A nuclear rotor with a frozen quasiparticle at spin 61/2: bounds from sums of squares

A rigid core with rotational constants a_k = 1, 6, 2 carries a fixed angular momentum j = (0, 0, 11/2). Its energy is Σ a_k (S_k − j_k)², less the constant 60.5. On the 62 states of S = 61/2, with [S_x, S_y] = iS_z,
H = S_x² + 6 S_y² + 2 S_z² − 22 S_z.
Bound the lowest eigenvalue E.

Bounds are rounded outwards (lower ones down, upper ones up). Gaps and percentages come from the printed numbers, unless stated otherwise.

A coherent state along the unit vector n has ⟨S_x²⟩ = 915 n_x² + 15.25, so ⟨H⟩ = 915 n_x² + 5490 n_y² + 1830 n_z² − 671 n_z + 137.25. At n = (√0.8631, 0, 0.37), E ≤ 929.3. At the unrounded minimum the curvatures of ⟨H⟩/S are 51.93 and 300.0, so harmonic fluctuations would lower its 929.23 by (√300.0 − √51.93)²/4, to 903.66 (uncertified). With m the projection on the unrounded best n, the states m = 59/2 and 57/2 lie 176 and 346 above m = 61/2, and |⟨61/2|H|57/2⟩| ≈ 88.4. Mixing m ≥ 57/2 gives E ≤ 907.96, m ≥ 53/2 gives E ≤ 903.84, m ≥ 45/2 gives E ≤ 902.72 and m ≥ 29/2 gives E ≤ 902.64.

Berezin–Lieb. H is an integral over coherent-state projectors, which resolve the identity, of a function found by S_x → 31.5 n_x and S_x² → 31.5·32 n_x² − 15.75. So E is at least that function's minimum on the sphere. The function is 1008 n_x² + 6048 n_y² + 2016 n_z² − 693 n_z − 141.75. Adding −1008 (n² − 1) and completing squares, E ≥ −141.75 + 1008 − 346.5²/1008 ≥ 747.1.

Real squares. Adding −1 times the Casimir S_x² + S_y² + S_z² = 960.75 gives H − 960.75 = 5 S_y² + S_z² − 22 S_z. Completing each square, E ≥ 960.75 − 11² ≥ 839.7. Equality would need the sharp values S_y = 0 and S_z = 11, against ΔS_x ΔS_y ≥ |⟨S_z⟩|/2 = 5.5. Complex squares A†A, with A linear in the spin, could also use the commutators, but here the best of them give only 839.92.

Diagonalization gives E ≤ 902.6363, which is about 26.6 below the best coherent state's 929.23. Gaps are shares of that 26.6. The harmonic estimate is too high by 3.8%. The best sums of squares of polynomials of degree d in the spin give these bounds, beside the (uncertified) moments of their dual solutions. Each row has its own certificate, which isn't printed.
d | operators | E ≥ | gap | ⟨S_x²⟩ | ⟨S_y²⟩ | ⟨S_z²⟩ | ⟨S_z⟩ | time
1 | 4 | 839.9297 | 236% | 840.12 | 0.04 | 120.59 | 10.98 | 20 ms
2 | 9 | 901.1605 | 5.5% | 789.15 | 5.68 | 165.92 | 11.54 | 50 ms
3 | 16 | 902.6046 | 0.12% | 790.94 | 6.12 | 163.70 | 11.47 | 0.1 s
4 | 25 | 902.6325 | 0.014% | 791.09 | 6.13 | 163.52 | 11.47 | 0.4 s
exact | – | 902.6362 | – | 791.12 | 6.14 | 163.49 | 11.47 | –

For other spins, with the linear terms multiplied by S/30.5, the energy, that scale and each method's gap are below. The row S = 61/2 uses the figures above, and the others unrounded ones.
S | E ≤ | scale | Berezin–Lieb | real squares | d = 1 | d = 2
15/2 | 70.2 | 8.23 | 472% | 167% | 165% | 7.4%
15 | 241.2 | 13.6 | 570% | 224% | 222% | 11%
61/2 | 902.7 | 26.6 | 585% | 237% | 236% | 5.5%
61 | 3424.6 | 52.5 | 588% | 241% | 241% | 2.8%